The Neumann gap of a polyomino of 18 squares

· · A B · ·
C D E F · ·
· G H I J K
· L M N O ·
P Q R · · ·

With ∂ψ/∂n = 0 on the boundary of these 18 unit squares, the continuum −∇² has λ₁ = 0. Bound λ₂. How good are the upper bounds from its area and moments?

Bounds are rounded outwards (lower ones down, upper ones up). Widths and ratios come from the printed bounds.

Let m be the mean of ψ on a square. Over adjacent pairs, Σ(m − m′)² ≤ ∫|∇ψ|², and the variance within the squares is at most ∫|∇ψ|²/π². Adding the variances between and within them gives 1/λ₂ ≤ 1/a + 1/π², where a is the gap of the squares' graph Laplacian.

Dropping BF, DG, FI, LM, MN, NO and QR leaves a tree. Join every pair of squares by its path. By Cauchy–Schwarz, 18/a is at most the largest total length of the paths through one link.

link | smaller side | sizes | each side's summed distances to it | total length
EH | ABCDEF | 6, 12 | 7, 24 | 6×12 + 12×7 + 6×24 = 300
HI | IJKNO | 5, 13 | 6, 26 | 5×13 + 13×6 + 5×26 = 273
GH | GLPQ | 4, 14 | 6, 27 | 4×14 + 14×6 + 4×27 = 248
GL | LPQ | 3, 15 | 3, 41 | 3×15 + 15×3 + 3×41 = 213
IJ | JKO | 3, 15 | 2, 40 | 3×15 + 15×2 + 3×40 = 195
LQ | PQ | 2, 16 | 1, 56 | 2×16 + 16×1 + 2×56 = 160
AE | AB | 2, 16 | 1, 40 | 2×16 + 16×1 + 2×40 = 128
DE | CD | 2, 16 | 1, 40 | 2×16 + 16×1 + 2×40 = 128
HM | MR | 2, 16 | 1, 34 | 2×16 + 16×1 + 2×34 = 116
PQ | P | 1, 17 | 0, 72 | 17 + 72 = 89
AB | B | 1, 17 | 0, 56 | 17 + 56 = 73
CD | C | 1, 17 | 0, 56 | 17 + 56 = 73
JK | K | 1, 17 | 0, 56 | 17 + 56 = 73
JO | O | 1, 17 | 0, 56 | 17 + 56 = 73
MR | R | 1, 17 | 0, 50 | 17 + 50 = 67
IN | N | 1, 17 | 0, 44 | 17 + 44 = 61
EF | F | 1, 17 | 0, 42 | 17 + 42 = 59

So a ≥ 3/50 and λ₂ ≥ 0.0596. The full Laplacian has the diagonal (2, 2, 1, 3, 4, 3, 3, 4, 4, 3, 1, 3, 4, 3, 2, 1, 3, 2). With 0.292 taken off it, the pivots are 1.71, 1.12, 0.708, 1.30, 2.05, 0.685, 1.16, −1.03, 13.7, 2.64, 0.329, 2.66, 3.59, 2.46, 0.379, 0.708, 0.809, 0.0078. Only H's is negative, so a > 0.292 and λ₂ ≥ 0.283. From above, try a bilinear ψ with these corner values:

  ·   ·  −8  −8  −9   ·   ·
 −1  −2  −5  −7  −8   ·   ·
 −1   0  −1  −4  −7 −11 −13
  ·   7   5   0  −6 −10 −13
 22  16  11   5  −5  −8   ·
 21  19  14  12   ·   ·   ·

Summed from A to R, ∫|∇ψ|² = (34 + 12 + 10 + 82 + 112 + 52 + 268 + 250 + 168 + 102 + 40 + 420 + 364 + 454 + 88 + 118 + 204 + 262)/6 = 1520/3, ∫ψ² = (1780 + 2310 + 40 + 184 + 706 + 1546 + 406 + 124 + 732 + 2652 + 4990 + 3630 + 1174 + 304 + 1936 + 13744 + 8202 + 4096)/36 = 12139/9 and ∫ψ = 3/4. Without its mean, ψ gives λ₂ ≤ 0.376. On triangles of diameter h, Crouzeix–Raviart elements with Liu's correction, and conforming linear ones, give these lower and upper bounds:

h | edges | lower | upper | width/upper | time
1 | 120 | 0.315 | 0.376 | 16% | 10 ms
1/2 | 456 | 0.331 | 0.355 | 6.8% | 20 ms
1/4 | 1776 | 0.3379 | 0.3466 | 2.5% | 60 ms
1/8 | 7008 | 0.3404 | 0.3438 | 0.99% | 0.4 s (also bounding λ₃ to λ₆)

From the picture's lower left corner, the centroid is (8/3, 43/18), the variances of x and y are 17/9 and 527/324, and their covariance is 13/54. So 3x + 2y, less its mean, gives λ₂ ≤ 0.493, which is 1.4 times the table's 0.3438. The disc of equal area (Szegő–Weinberger) gives 1.8412²π/18 ≤ 0.592, or 1.7 times.